Lowest level of a hexomino with repulsive walls

A · · ·
B · · ·
C D E F

In the union of these 6 unit squares, a particle has the energy ∫|∇ψ|² + ∮αψ², so that ∂ψ/∂n + αψ = 0 on the boundary. Here α = 3 on every wall. Bound the lowest eigenvalue λ, in the continuum. How does λ respond to a change of one wall?

Bounds are rounded outwards (lower ones down, upper ones up). Gaps come from the printed bounds.

A constant ψ gives λ ≤ (3×14)/6 = 7. Along a straight run of squares, the energy per unit probability is at least the lowest level of an interval with the same length and end coefficients.

direction | runs | length | α at the ends | level ≥
along x | A, B | 1 | 3, 3 | 3.906
along x | CDEF | 4 | 3, 3 | 0.455
along y | ABC | 3 | 3, 3 | 0.741
along y | D, E, F | 1 | 3, 3 | 3.906

No square's two runs are cheaper than C's, so slicing gives λ ≥ 1.196.

From above, try a piecewise bilinear ψ with these corner values:

 2  2  ·  ·  ·
 8  7  ·  ·  ·
13 17  8  4  1
 4 13  9  4  1

Summed over A to F, ∫|∇ψ|² = (184 + 376 + 532 + 292 + 124 + 54)/6 = 781/3 and ∫ψ² = (904 + 4738 + 5230 + 5110 + 1468 + 252)/36 = 8851/18. The integral of ψ² is 859 where α = 3. So λ ≤ 51072/8851 ≤ 5.771.

Hersch's method gives each shared edge its own number p, and adds p∫ψ² over that edge to the energy on one side and −p∫ψ² on the other, which changes nothing in total. Each square then separates into intervals with these Robin coefficients at their ends (α at walls), and λ is at least the lowest square's level. The table gives each interval's two coefficients and its ground state, with rounded constants and coordinates measured within the square, and adds up the exact levels, each rounded down.

square | x ends: ground state | y ends: ground state | level ≥
A | (3, 3): sin(1.98x + 0.58) | (−0.75, 3): 1 + 3.00(1−y) | 3.906
B | (3, 3): sin(1.98x + 0.58) | (−0.43, 0.75): sinh(0.0475(1−y) + 0.063) | 3.906 − 0.003 = 3.903
C | (3, 0.31): sin(1.37x + 0.43) | (3, 0.43): sin(1.42y + 0.44) | 1.867 + 2.021 = 3.888
D | (−0.31, 0.43): sinh(0.113(1−x) + 0.27) | (3, 3): sin(1.98y + 0.58) | −0.013 + 3.906 = 3.893
E | (−0.43, 0.75): sinh(0.0475(1−x) + 0.063) | (3, 3): sin(1.98y + 0.58) | −0.003 + 3.906 = 3.903
F | (−0.75, 3): 1 + 3.00(1−x) | (3, 3): sin(1.98y + 0.58) | 3.906

Hence λ ≥ 3.888, set by C. Subdividing tightens this. Each row below uses the optimal p on its grid for the lower bound, and Rayleigh–Ritz with piecewise biquadratic functions for the upper one. Graded parts grow as 1:3:5:… from both ends.

parts per side | numbers p | functions | lower | upper | gap/upper | time
1 | 5 | 39 | 3.896 | 3.962 | 1.7% | 7 ms
2 equal | 34 | 125 | 3.927 | 3.955 | 0.71% | 10 ms
4 graded | 164 | 441 | 3.9446 | 3.9521 | 0.19% | 20 ms
8 graded | 712 | 1649 | 3.9497 | 3.9518 | 0.053% | 60 ms
16 graded | 2960 | 6369 | 3.95124 | 3.95175 | 0.013% | 0.2 s

With a single wall changed, the same two methods give these enclosures of λ, for each of the six walls.

wall | α | lower | upper
top of A | 3 → 0 | 3.822 | 3.824
left of ABC | 3 → 0 | 2.052 | 2.053
bottom of CDEF | 3 → 0 | 1.822 | 1.823
top of DEF | 3 → 0 | 2.041 | 2.043
right of F | 3 → 0 | 3.861 | 3.863
right of AB | 3 → 0 | 2.487 | 2.490